The occupation of 2b₁ in aminoborane from density matrices under an energy cap

Aminoborane, H₂BNH₂, has the twofold axis z pointing from B to N, and its two ends twisted by τ from the planar (yz) form. It has B–H = 1.21 Å, B–N = 1.39 Å, N–H′ = 1.01 Å, ∠HBN = 119°, ∠H′NB = 123° and τ = 0°. Ĥ is the Coulomb Hamiltonian of 8 electrons (8 more are frozen) in 8 orbitals: 1b₂² 5a₁² 2b₂² 1b₁² of Hartree–Fock (RHF) in cc-pVDZ, and the lowest 4 of the 6 virtual combinations closest to the STO-3G space. Its rounded integrals define a finite-basis problem, not the continuum one. Energies are in mEh, with totals counted from E(RHF) = −81.499 Eh. The Fock levels are 1b₂ −680 (54% on N), 5a₁ −547 (39% on B), 2b₂ −456 (54% on H), 1b₁ −435 (84% on N), 2b₁ 295 (84% on B), 6a₁ 549 (54% on H′), 3b₂ 575 (43% on H′) and 7a₁ 644 (53% on B). Percentages are uncertified weights of orbitals on sets of like atoms and, below, of vectors in excitations i → a of the RHF determinant (only the largest are listed).

ψ is the lowest of 480 ¹A₁ states (in C₂v), and A is the occupation of 2b₁, the number of electrons in that orbital. Operators are projected on these states. Enclose ⟨A⟩ in ψ by semidefinite programs over the 337 elements of the one- and two-electron density matrices, given the electron number N, the spin S and an upper bound U on the energy. Bounds are rounded outwards. Widths are taken from the printed bounds; other table entries, intermediate steps and diagnostics use unrounded values.

The one-electron matrix of A has the rounded eigenvalues 0 (×7), 1. Filling the unrounded ones from either end with 4 pairs gives A₋ = 0 ≤ A ≤ A₊ = 2. Every state has ⟨O†O⟩ ≥ 0 for O ~ aa (D), a†a† (Q) and a†a (G), and ⟨O†O + OO†⟩ ≥ 0 for aaa (T1) and a†aa (T2). For O ~ a†a that keep its spin and spatial symmetry, the eigenstate ψ also obeys 7 Brillouin equations ⟨[Ĥ, O]⟩ = 0 (B) and, being the lowest, stability, ⟨[O†, [Ĥ, O]]⟩ ≥ 0 (St). So ⟨A⟩ lies between the extremes of A over all density matrices that pass these tests and have ⟨Ĥ⟩ ≤ U; no gap is needed. With U = −26.92, from full CI, verified dual solutions give these intervals, whose widths are in units of 0.0141, the distance from RHF's 0 to the uncertified true 0.0141:
conditions | largest block | seconds | energy ≥ | ⟨A⟩ | width
D and occupations ≤ 2 | 15 | 0.097 | −2306 | [A₋, A₊] | 140
DQ | 15 | 0.15 | −97 | [A₋, 0.43] | 30
DQG | 22 | 0.31 | −38 | [0.000, 0.091] | 6.5
DQG + B | 22 | 0.30 | −38 | [0.000, 0.088] | 6.2
DQG + T1 + T2 | 144 | 6.3 | −27.14 | [0.009, 0.020] | 0.78
DQG + T1 + T2 + B | 144 | 6.4 | −27.14 | [0.0098, 0.0199] | 0.72

B removes 3.3% of the DQG width. It cannot raise the energy bound, since the relaxed set is closed under orbital rotations. T1 and T2 take the distance from that bound to U from 11.08 to 0.22, for which a square-root law predicts a width of 0.091×√(0.22/11.08) ≈ 0.013; it is 0.011. Keeping occupations between 0 and 2, DQG + B gives [A₋, 0.12] without D, [A₋, 0.12] without Q and [A₋, 0.43] without G.

On states of this N and S, with the squares O†O sorted by O's spin, the DQG certificates read, with rounded multipliers, A − 0.000 ⪰ 0.000238(U − Ĥ) + squares, whose mean in ψ includes 49% from singlet G, 20% from singlet D and 16% from triplet G; and 0.091 − A ⪰ 0.00410(U − Ĥ) + squares, whose mean in ψ includes 42% from singlet G, 17% from singlet D and 15% from triplet G. DQG's extreme one-electron density matrices (uncertified) differ most in:
element | of A | at the minimum | in ψ | at the maximum
1b₁–2b₁ | 0 | 0.001 | 0.040 | 0.141
2b₁ | 1 | 0.0003 | 0.014 | 0.091
1b₁ | 0 | 1.998 | 1.986 | 1.915
5a₁–6a₁ | 0 | 0.010 | 0.009 | 0.031
The minimum has |⟨[Ĥ, O]⟩| = 5.2 for the rotation of 1b₁ into 2b₁, and a violated doublet T2 condition, led by a†(1b₂) a(1b₂) a(3b₂). The maximum has |⟨[Ĥ, O]⟩| = 69 for the rotation of 1b₁ into 2b₁, and a violated doublet T2 condition, led by a†(1b₁) a(1b₁) a(2b₁).

Looser caps give these intervals, beside the extremes over genuine states under the same cap:
cap U | all ¹A₁ states (uncertified) | DQG | DQG + B | DQG + B + St
none | – | [A₋, A₊] | [A₋, A₊] | [A₋, A₊]
0 (RHF) | [0.00, 0.13] | [A₋, 0.19] | [A₋, 0.19] | [A₋, 0.19]
−26.4 (CISD) | [0.007, 0.023] | [0.000, 0.093] | [0.000, 0.090] | [0.000, 0.090]
−26.92 (full CI) | [0.0133, 0.0149] | [0.000, 0.091] | [0.000, 0.088] | [0.000, 0.088]